Foreseeing from small pieces where a 2-RDM bound needs help: 6 electrons in 6 orbitals of acrylonitrile with the three bonds at C1 each 32° out of plane

Acrylonitrile (C₃H₃N, SMILES C=CC#N, with its heavy atoms numbered from the left), with the three bonds at C1 each 32° out of plane. Bond lengths in Å: C1–C2 1.33; C3–N 1.15; C1–H5 1.08. We keep 6 electrons in 6 localized RHF/6-31G* orbitals, and freeze the other 22. Filled in the mean field: 1 = σ(C1–H5), 2 = π(C3–N), 3 = π(C1–C2). Empty: 4 = π*(C1–C2), 5 = π*(C3–N), 6 = σ*(C1–H5).

H = Σ h_pq E_pq + ½ Σ (pq|rs)(E_pq E_rs − δ_qr E_ps), where E_pq = a_p†a_q + b_p†b_q, and a and b annihilate up and down electrons. Our bounds are for this finite model, defined by these rounded integrals, with h_pq = h_qp, (pq|rs) = (qp|rs) = (rs|pq) and all others zero. Repulsion integrals under 10 were replaced by their mean field. All energies are in millihartree.
h11 = −2491, h22 = −1823, h33 = −2073, h44 = −1776, h55 = −1419, h66 = −1622, h12 = 9, h13 = 21, h14 = 67, h16 = −126, h23 = −50, h24 = 43, h25 = −108, h34 = −91, h35 = 42, h36 = −35, h45 = 102, h46 = −60, h56 = −11
(11|11) = 677, (11|22) = 187, (11|33) = 392, (11|44) = 381, (11|55) = 196, (11|66) = 628, (22|22) = 520, (22|33) = 212, (22|44) = 232, (22|55) = 524, (22|66) = 185, (33|33) = 448, (33|44) = 457, (33|55) = 224, (33|66) = 390, (44|44) = 502, (44|55) = 245, (44|66) = 379, (55|55) = 555, (55|66) = 193, (66|66) = 633
(13|13) = 25, (14|14) = 20, (16|16) = 153, (24|24) = 12, (25|25) = 149, (34|34) = 140, (35|35) = 14, (36|36) = 22, (46|46) = 16
(11|14) = −39, (11|24) = −22, (11|25) = 29, (11|34) = 80, (11|35) = −33, (11|36) = 36, (11|45) = −14, (22|23) = −10, (22|24) = 43, (22|25) = −26, (22|34) = −40, (22|35) = 44, (22|45) = 15, (33|16) = 69, (33|23) = 10, (33|24) = −31, (33|25) = 37, (33|34) = 27, (33|35) = −39, (33|36) = −10, (33|46) = −10, (44|16) = 68, (44|23) = 18, (44|24) = −35, (44|25) = 46, (44|34) = −19, (44|35) = −37, (44|36) = −14, (44|46) = −10, (55|24) = 41, (55|25) = −26, (55|34) = −41, (55|35) = 46, (55|45) = 17, (66|14) = −36, (66|16) = −16, (66|24) = −21, (66|25) = 28, (66|34) = 82, (66|35) = −33, (66|36) = 28, (66|45) = −14
(13|14) = 15, (13|16) = 27, (13|34) = 28, (13|36) = 12, (14|16) = 13, (14|46) = 10, (16|34) = 40, (16|35) = −13, (16|36) = −10, (16|46) = −19, (23|25) = 24, (23|34) = −19, (24|35) = 10, (25|34) = −10, (25|35) = −10, (25|45) = 20, (34|35) = −13, (34|45) = −27, (34|46) = −10, (36|46) = 14

We want to raise a lower bound on the energy E of the lowest singlet. In a large molecule, trying every condition would be too slow. Can small pieces of it, as in the method of increments, tell us which to add? The variational 2-RDM (two-electron reduced density matrix) lower bound, or bootstrap, is a semidefinite program. Its unknowns are the one- and two-body moments (expectation values), and it minimizes ⟨H⟩ under conditions that the true state meets. The moments that it finds, the minimizer, need not be those of any state. They can be taken real, and averaged over spin rotations. We start with the sum rules ⟨N⟩ = 6, ⟨E_pq N⟩ = 6⟨E_pq⟩ and ⟨S²⟩ = 0, and with ⟨O†O⟩ ≥ 0 for every O that removes two electrons (the P condition), adds two (Q) or moves one (G). At each step we try several further conditions, and keep the cheapest that gains at least two thirds as much as the best.

For orbital 1, say, α1 = a1†a1, β1 = b1†b1, α1′ = 1 − α1, n1 = E11, m1 = 2 − n1, S1 is its spin, and z1, s1 and d1 project on zero, single and double occupation. A configuration lists the number of electrons in each orbital. The upper bound comes from a trial state, here the lowest singlet eigenvector, at −8091.308. Its main configurations, with their weights rounded down, are 222000 91.1%, 220200 4.2%, 202020 2.5%, 022002 0.73%, 220110 0.30%, 211110 0.19%. Numbers are computed in floating point unless they are called proved. Proved bounds are rounded outwards. Unproved energies and gains can be off by 1 in their last digit, as we round them so that they add up. Working uses the printed numbers, an expectation value given without working uses the unrounded moments, and a 0 may be a small number rounded.

We group each empty orbital with the filled one with which it has the largest exchange integral (pq|pq), which gives {1,6}, {2,5} and {3,4}. A piece is a few of these groups, with the other orbitals frozen at their mean-field occupations. P, Q and G are exact for two electrons or two holes, so the error starts with pairs of groups. We compare them with the lowest singlet of each such piece that has two to four empty orbitals.
piece | filled orbitals | largest integral that excites both | gap
{1,2,5,6} | σ(C1–H5) and π(C3–N) | none | 0.028
{1,3,4,6} | σ(C1–H5) and π(C1–C2) | (16|34) = 40 | 0.835
{2,3,4,5} | π(C3–N) and π(C1–C2) | (24|35) = 10 | 1.212
If these errors simply added, the whole bound's would be 2.075.

Step 1. P, Q and G give −8094.045, which leaves a gap of 2.737. We show a few of the moments, rounded, in units of 10⁻⁴. We mostly pick ones that differ a lot from the trial state's, or that a test below depends on.
moment | meaning | trial state | minimizer
m1n6 | holes in σ(C1–H5) times electrons in σ*(C1–H5) | 348 | 381
m2n4 | holes in π(C3–N) times electrons in π*(C1–C2) | 86 | 300
m2n6 | holes in π(C3–N) times electrons in σ*(C1–H5) | 11 | 222
m3n6 | holes in π(C1–C2) times electrons in σ*(C1–H5) | 58 | 157
n5n6 | electrons in π*(C3–N) times electrons in σ*(C1–H5) | 15 | 227
E54² | a pair from π*(C1–C2) to π*(C3–N) | 86 | 235
E42E53 | electrons from π(C3–N) to π*(C1–C2) and from π(C1–C2) to π*(C3–N) | −858 | −1233
Against the trial state, the minimizer changes the terms of H that move no electrons by +3.60. Among the others, it saves most on moving two electrons from π(C3–N) and π(C1–C2) to π*(C1–C2) and π*(C3–N) (−1.02), then two electrons from σ(C1–H5) and π(C1–C2) to π*(C1–C2) and σ*(C1–H5) (−0.94), then a pair from π(C1–C2) to π*(C1–C2) (−0.89).
With K = n4 + n5 + n6 electrons excited, ⟨K(K − 1)⟩/⟨K⟩ would be 1 for double excitations alone. It is 1.08 in the trial state and 1.63 in the minimizer, whose excitations come in larger bunches.

To find the numbered tests, we scan thousands of simple inequalities at the minimizer, and pick a few that it breaks, favouring short ones with a large estimated gain.

Erdahl's T1 condition is ⟨O†O + OO†⟩ ≥ 0 for any sum O of products of three annihilators. The three-body terms cancel.
(1) This tests the amplitude for moving two electrons from π(C3–N) and π*(C1–C2) to π(C1–C2) and π*(C3–N) with the T1 operators u = b2a4a5, v = a3a4b4 and w = a3a5b5, writing (u,v) for ⟨u†v + vu†⟩.
(u,u) = ⟨β2α4α5 + β2′α4′α5′⟩ = ⟨½ m2 − ¼ m2n4 − ¼ m2n5 + ¼ n4n5 − ⅓ S2·S4 − ⅓ S2·S5 + ⅓ S4·S5⟩ = ½(593) − ¼(300) − ¼(1155) + ¼(283) − ⅓(−11) − ⅓(3) + ⅓(−22) ≈ −1.2, which is already impossible
(v,v) = ⟨α3α4β4 + α3′α4′β4′⟩ = ⟨½ m3 + d4 − ½ m3n4⟩ = ½(1046) + 472 − ½(1960) = 15
(w,w) = ⟨α3α5β5 + α3′α5′β5′⟩ = ⟨½ m3 + d5 − ½ m3n5⟩ = ½(1046) + 294 − ½(374) = 630
(u,v) = ⟨−a5†b2†b4a3⟩ = ⟨−⅙ E23E54 − ⅓ E53E24⟩ = −⅙(−44) − ⅓(34) = −4
(u,w) = ⟨a3†b5†b2a4⟩ = ⟨⅙ E32E54 + ⅓ E52E34⟩ = ⅙(−313) + ⅓(−164) ≈ −107
(v,w) = ⟨a5†b5†b4a4⟩ = ⟨½ E54²⟩ = ½(235) = 117.5
For O = 5u − 3v + w, (O,O) = 25(−1.2) + 9(15) + 630 − 30(−4) + 10(−107) − 6(117.5) = −920, which is impossible. The trial state gives 166.

(2) An odd number of electrons in σ(C1–H5), π(C1–C2) and σ*(C1–H5) leaves a net spin. With Y = m1 + m3 − n6 − 1 and T = S1 + S3 + S6, Y + 2Tz is odd, so its square is at least 1, and averaging over rotations gives 3Y² + 4T² ≥ 3.
⟨Y²⟩ = ⟨1 − m1 − m3 + 3 n6 + 2 z1 + 2 z3 + 2 d6 + 2 m1m3 − 2 m1n6 − 2 m3n6⟩ = 10000 − 216 − 1046 + 3(209) + 2(92) + 2(499) + 2(90) + 2(118) − 2(381) − 2(157) = 9887
⟨T²⟩ = ⟨¾ s1 + ¾ s3 + ¾ s6 + 2 S1·S3 + 2 S1·S6 + 2 S3·S6⟩ = ¾(32) + ¾(48) + ¾(28) + 2(−8) + 2(−15) + 2(4) = 43
⟨3Y² + 4T² − 3⟩ = 3(9887) + 4(43) − 30000 = −167, which is impossible. The trial state gives 2.2.

T2 is like T1, but for products of a creator followed by two annihilators. Braces limit O to some orbitals. Doublet or quartet limits O to that spin. We can ask that a few orbitals have a positive reduced density matrix, with only the electron numbers and spins that the other orbitals can complete. Its higher moments are new unknowns, shared with any other condition on those orbitals.
A condition's cost is its number of Lagrange multipliers: one for an equation or inequality, and r(r + 1)/2 for each spin block with r rows, which makes 2034 for P, Q and G. Its gain is the rise in the bound when we add it and solve again. Its gain in its piece is defined in the same way, for the piece made of its own orbitals, with the conditions kept so far that lie there.
condition | cost | gain in its piece | gain
T1 on {1,2,5,6} | 220 | 0.014 | 0.030
T1 on {1,3,4,6} | 220 | 0.786 | 0.550
T1 on {2,3,4,5} | 220 | 1.193 | 1.139
quartet T2 on {1,2,5,6} | 300 | 0.014 | 0.026
quartet T2 on {1,3,4,6} | 300 | 0.786 | 0.606
density matrix of {2,3,4,5} | 860 | 1.212 | 1.270
We keep T1 on {2,3,4,5}, and the gap falls to 1.598.

Step 2.
moment | meaning | trial state | minimizer
m1n6 | holes in σ(C1–H5) times electrons in σ*(C1–H5) | 348 | 384
m2n6 | holes in π(C3–N) times electrons in σ*(C1–H5) | 11 | 246
n5n6 | electrons in π*(C3–N) times electrons in σ*(C1–H5) | 15 | 254
E64² | a pair from π*(C1–C2) to σ*(C1–H5) | 58 | 146
E41E63 | electrons from σ(C1–H5) to π*(C1–C2) and from π(C1–C2) to σ*(C1–H5) | 298 | 204
⟨K(K − 1)⟩/⟨K⟩ is 1.43, against 1.08 in the trial state.

The negative eigenvalues of the whole T1 matrix, over spin orbitals, add up to −1052 in those units, with most weight on products of the orbitals 345 (8%), 136 (7%), 346 (7%) and 146 (6%). Those of T2 add up to −4772, led by 5†26 (5%), 2†15 (4%), 4†16 (3%) and 3†16 (3%).

(3) This tests the amplitude for moving a pair from π*(C1–C2) to σ*(C1–H5) with the T1 operators u = a1a6b6, v = b1a3a6 and w = a1a4b4.
(u,u) = ⟨α1α6β6 + α1′α6′β6′⟩ = ⟨½ m1 + d6 − ½ m1n6⟩ = ½(216) + 91 − ½(384) = 7
(v,v) = ⟨β1α3α6 + β1′α3′α6′⟩ = ⟨½ n6 + ¼ m1m3 − ¼ m1n6 − ¼ m3n6 − ⅓ S1·S3 − ⅓ S1·S6 + ⅓ S3·S6⟩ = ½(211) + ¼(125) − ¼(384) − ¼(138) − ⅓(−6) − ⅓(−14) + ⅓(3) ≈ 13.9
(w,w) = ⟨α1α4β4 + α1′α4′β4′⟩ = ⟨½ m1 + d4 − ½ m1n4⟩ = ½(216) + 459 − ½(131) = 501.5
(u,v) = ⟨a1†b6†b1a3⟩ = ⟨−⅙ E63m1 + ⅓ E61E13⟩ = −⅙(10) + ⅓(−23) ≈ −9.3
(u,w) = ⟨a6†b6†b4a4⟩ = ⟨½ E64²⟩ = ½(146) = 73
(v,w) = 0
For O = 7u + 3v − w, (O,O) = 49(7) + 9(13.9) + 501.5 + 42(−9.3) − 14(73) − 6(0) = −443, which is impossible. The trial state gives 292.

T2′ extends T2 by letting each of its two squares add its own single annihilators, on any of the same orbitals, to O.
condition | cost | gain in its piece | gain
quartet T2 on {1,3,4,6} | 300 | 0.786 | 0.622
density matrix of {1,2,5,6} | 860 | 0.028 | 0.085
density matrix of {1,3,4,6} | 860 | 0.835 | 0.961
density matrix of {2,3,4,5} | 860 | 0.019 | 0.131
T2′ on {1,2,5,6} | 2928 | 0.028 | 0.042
T2′ on {2,3,4,5} | 2928 | 0.019 | 0.090
The last addition has cut the gain of the density matrix of {2,3,4,5} from 1.270 to 0.131. We keep the density matrix of {1,3,4,6}, and the gap falls to 0.637.

Step 3.
moment | meaning | trial state | minimizer
m1m2 | holes in σ(C1–H5) times holes in π(C3–N) | 11 | 254
m2n6 | holes in π(C3–N) times electrons in σ*(C1–H5) | 11 | 263
n5n6 | electrons in π*(C3–N) times electrons in σ*(C1–H5) | 15 | 266
E43² | a pair from π(C1–C2) to π*(C1–C2) | −4076 | −4096
E61E43 | electrons from σ(C1–H5) to σ*(C1–H5) and from π(C1–C2) to π*(C1–C2) | −777 | −838
⟨K(K − 1)⟩/⟨K⟩ is 1.35, against 1.08 in the trial state.

condition | cost | gain in its piece | gain
T1 on {1,2,5,6} | 220 | 0.014 | 0.001
quartet T2 on {1,3,4,6} | 300 | 0.000 | 0.000
quartet T2 on {2,3,4,5} | 300 | 0.000 | 0.029
T2′ on {1,2,5,6} | 2928 | 0.028 | 0.005
T2′ on {2,3,4,5} | 2928 | 0.019 | 0.080
We keep T2′ on {2,3,4,5}, and the gap falls to 0.557.

In one more step we solve with 5 conditions, but the one that we would keep narrows the gap by under 1%. We stop without it.

At two of the three steps, a condition with the largest gain in its piece also gained most in the whole. These three additions cost 4008. Leaving out each addition in turn would lose 0.007, 0.951 and 0.080. For comparison, P, Q and G would leave 0.472 with all of T1 at a cost of 2695, or 0.035 with all of T2′ at a cost of 30201.

For the conditions that we kept, the Lagrange multipliers write H as a constant plus terms with nonnegative expectation values (a sum-of-squares certificate, too long to print). Rounding them and the trial state, checking in exact arithmetic and rounding the result outwards proves −8091.865 ≤ E ≤ −8091.307.
Evaluating the certificate in the trial state shows where the remaining gap is, rounded so as to add up: 0.038 in P, 0.022 in Q, 0.364 in G, 0.018 in T1 on {2,3,4,5}, 0.058 in the density matrix of {1,3,4,6} and 0.057 in T2′ on {2,3,4,5}.